Md⁸³⁺ with a weaker or stronger exclusion principle

Md⁸³⁺ (argon-like mendelevium) has 18 electrons and a fixed nucleus, with H = Σᵢ(−½∇ᵢ² − 101/rᵢ) + W (continuum, nonrelativistic, atomic units), where W sums 1/rᵢⱼ over 153 pairs. Suppose that the electrons were fermions with g spin states: g = 2 is the real case, and g = 18 has the same lowest energy as bosons. Bound the lowest energy E(g) for g = 1, 2, 4, 6, 8 and 18.

Bounds on energies and on their ratios are rounded outwards (lower ones down, upper ones up). Gaps and percentages come from the printed numbers.

Without W, shell n holds gn² particles at −5100.5/n²:

g | shell populations | Σ 1/(2n²) | E(g) ≥
1 | 1, 4, 9, 4 | 13/8 | −16577
2 | 2, 8, 8 | 22/9 | −24936
4 | 4, 14 | 15/4 | −38254
6 | 6, 12 | 9/2 | −45905
8 | 8, 10 | 21/4 | −53556
18 | 18 | 9 | −91809

Smearing the 18 electrons to Gaussians of width s lowers their repulsion, and their difference from a screening charge (charges q shaped like exp(−r²/a²)) has a positive Coulomb energy. Dropping that square gives Onsager's inequality W ≥ Σᵢu(rᵢ) − D, with u(r) = maxₛ[Σq erf(r/√(a² + s²))/r − 1/(√(2π)s)] and D = ΣΣqq′/√(π(a² + a′²)). That leaves independent electrons, whose lowest levels we add up. This holds for every g, with g(2l + 1) places in each level of −½∇² − 101/r + u.

For g = 1, (q, a) = (0.99, 0.019), (3, 0.043), (8.2, 0.099), (5.8, 0.22) gives D ≤ 1194.75 and, per electron, the lower bounds 1s −4893.90, 2s −1116.18, 2p³ −1106.14, 3s −458.99, 3p³ −453.66, 3d⁵ −443.48, 4s −246.49, 4p³ −243.80, so E(1) ≥ −14343.76 − 1194.75 ≥ −15539. Hartree–Fock for 1s 2s 2p³ 3s 3p³ 3d⁵ 4s 4p³ gives E(1) ≤ −15442.

For g = 2, (q, a) = (1.9, 0.015), (6.3, 0.042), (9.6, 0.12) gives D ≤ 1789.22 (the unrounded sum of self-energies near 96.0, 377, 306 and cross terms near 303, 170, 537) and, per electron, the lower bounds 1s² −4796.18, 2s² −1074.44, 2p⁶ −1056.25, 3s² −444.18, 3p⁶ −436.69, so E(2) ≥ −21587.24 − 1789.22 ≥ −23377. Hartree–Fock for [Ne] 3s² 3p⁶ gives E(2) ≤ −23175.

For g = 4, (q, a) = (2.5, 0.011), (5.6, 0.032), (9.8, 0.061) gives D ≤ 3057.59 and, per electron, the lower bounds 1s⁴ −4644.21, 2s⁴ −1015.87, 2p¹⁰ −986.10, so E(4) ≥ −32501.32 − 3057.59 ≥ −35559. Hartree–Fock for 1s⁴ 2s⁴ 2p¹⁰ gives E(4) ≤ −35161.

For g = 6, (q, a) = (3, 0.0095), (4, 0.022), (10.9, 0.058) gives D ≤ 3471.25 and, per electron, the lower bounds 1s⁶ −4583.47, 2s⁶ −1008.39, 2p⁶ −976.91, so E(6) ≥ −39412.62 − 3471.25 ≥ −42884. Hartree–Fock for 1s⁶ 2s⁶ 2p⁶ gives E(6) ≤ −42385.

For g = 8, (q, a) = (2.2, 0.0077), (5, 0.015), (8.9, 0.051), (1.9, 0.097) gives D ≤ 3990.99 and, per electron, the lower bounds 1s⁸ −4521.34, 2s⁸ −1001.18, 2p² −968.17, so E(8) ≥ −46116.50 − 3990.99 ≥ −50108. Hartree–Fock for 1s⁸ 2s⁸ 2p² gives E(8) ≤ −49483.

For g = 18, (q, a) = (2.4, 0.0062), (9.3, 0.012), (6.2, 0.023) gives D ≤ 8990.20 (the unrounded sum of self-energies near 371, 2875, 667 and cross terms near 1865, 705, 2508) and, per electron, the lower bounds 1s¹⁸ −4158.89, so E(18) ≥ −74860.02 − 8990.20 ≥ −83851. Hartree–Fock for 1s¹⁸ gives E(18) ≤ −82440. By hand, 18 copies of exp(−ζr) with ζ = 101 − 5 × 17/16 = 95.6875 give −18ζ²/2 ≤ −82404.

Each gap, split by evaluating the steps in the determinant, against its exchange and self-interaction energy X (uncertified):

g | gap | gap/upper bound's size | smearing loss | dropped square | the rest | X | gap/X
1 | 97 | 0.63% | 37 | 59 | 1 | 182 | 0.53
2 | 202 | 0.87% | 92 | 108 | 2 | 224 | 0.90
4 | 398 | 1.1% | 188 | 208 | 2 | 302 | 1.3
6 | 499 | 1.2% | 234 | 263 | 2 | 325 | 1.5
8 | 625 | 1.3% | 288 | 334 | 3 | 344 | 1.8
18 | 1411 | 1.7% | 618 | 786 | 7 | 534 | 2.6

Thomas–Fermi theory would make E proportional to g^(2/3), which ratios of the bounds can test.

g | (g/2)^(2/3) | E(g)/E(2), certified | that scaling is
1 | 0.630 | 0.660 to 0.671 | too small
4 | 1.587 | 1.504 to 1.535 | too large
6 | 2.080 | 1.813 to 1.851 | too large
8 | 2.520 | 2.116 to 2.163 | too large
18 | 4.327 | 3.526 to 3.619 | too large

So the exclusion principle costs Md⁸³⁺ between 59063 and 60676 hartree.